Testing a trial state with one node for a quartic potential in two dimensions

A particle in two dimensions has H = −∇² + V with V = 2r⁴ − 4r³ + 9r (ħ²/2m = 1). E₀ < E₁ < … are its levels with angular momentum ℓ = 1. Writing ψ = re^(iθ)f(r) makes f a radial function in 4 dimensions, with ∇²f = f″ + 3f′/r and weight r³. The state f = (r − 7/8)φ with φ = r e^(−3r) has as many nodes as the eigenfunction of E₁, and mean energy C. Prove or refute the claim E₁ ≤ C.

Bounds are rounded outwards (lower ones down, upper ones up), and C is rounded towards E₁. Gaps and percentages come from the rounded numbers as printed.

The variational principle covers the trial state only if it is orthogonal to the exact lowest state. Here f′/φ = −3r + 37/8 − 7/(8r). Averaging over the normalized φ², ⟨rⁿ⁺¹⟩/⟨rⁿ⟩ = (n + 6)/6, so ⟨1/r²⟩ = 9/5, ⟨1/r⟩ = 6/5, ⟨r⟩ = 1, ⟨r²⟩ = 7/6, ⟨r³⟩ = 14/9, ⟨r⁴⟩ = 7/3, ⟨r⁵⟩ = 35/9 and ⟨r⁶⟩ = 385/54. Then
  norm = ⟨r² − 7r/4 + 49/64⟩ = 7/6 − 7/4 + 49/64 = 35/192
  kinetic = ⟨9r² − 111r/4 + 1705/64 − 259/(32r) + 49/(64r²)⟩ = 21/2 − 111/4 + 1705/64 − 777/80 + 441/320 = 169/160
  potential = ⟨2r⁶ − 15r⁵/2 + 273r⁴/32 + 95r³/16 − 63r²/4 + 441r/64⟩ = 385/27 − 175/6 + 637/32 + 665/72 − 147/8 + 441/64 = 4753/1728
so C = (169/160 + 4753/1728)/(35/192) = 32891/1575 > 20.88.

The harmonic potential V₀ = 625r²/144 has levels eₙ = (25/12)(4n + 4). Since
  V − V₀ + 1/3 = 2r⁴ − 4r³ − 625r²/144 + 9r + 1/3 = r(r − 7/4)²(2r + 3) + (5/144)(r − 27/10)² + 77/960 ≥ 0
min–max gives E₁ ≥ 50/3 − 1/3 = 49/3.

A second Ritz value is always an upper bound. Take φ = r² e^(−4r) and the orthogonal χ = (r − 1)φ. Matrix elements are taken as (g, Hh) = ∫(g′h′ + Vgh). Averaging over the normalized φ², ⟨rⁿ⁺¹⟩/⟨rⁿ⟩ = (n + 8)/8, so ⟨1/r²⟩ = 32/21, ⟨1/r⟩ = 8/7, ⟨r⟩ = 1, ⟨r²⟩ = 9/8, ⟨r³⟩ = 45/32, ⟨r⁴⟩ = 495/256, ⟨r⁵⟩ = 1485/512 and ⟨r⁶⟩ = 19305/4096. Then
  (φ, Hφ) = ⟨2r⁴ − 4r³ + 9r + 16 − 16/r + 4/r²⟩ = 495/128 − 45/8 + 9 + 16 − 128/7 + 128/21 = 29707/2688
  (φ, Hχ) = ⟨2r⁵ − 6r⁴ + 4r³ + 9r² + 7r − 36 + 22/r − 4/r²⟩ = 1485/256 − 1485/128 + 45/8 + 81/8 + 7 − 36 + 176/7 − 128/21 = −17/5376
  (χ, Hχ) = ⟨2r⁶ − 8r⁵ + 10r⁴ + 5r³ − 2r² − 47r + 65 − 28/r + 4/r²⟩ = 19305/2048 − 1485/64 + 2475/128 + 225/32 − 9/4 − 47 + 65 − 32 + 128/21 = 104749/43008
  ‖χ‖² = ⟨r² − 2r + 1⟩ = 9/8 − 2 + 1 = 1/8
The Ritz values solve (E − 29707/2688)(E − 104749/5376) = 289/3612672, so E₀ ≤ 54721/3584 − √((45335/10752)² + 289/3612672) < 11.06 and E₁ ≤ 54721/3584 + √((45335/10752)² + 289/3612672) < 19.49. That is less than C, so the claim is true here.

So 16.33 ≤ E₁ ≤ 19.49, a gap of 43% of the spacing E₁ − E₀ (7.37). Numerically (uncertified) E₁ ≈ 18.077. On the same scale the lower bound misses it by 24%, and the upper by 19%.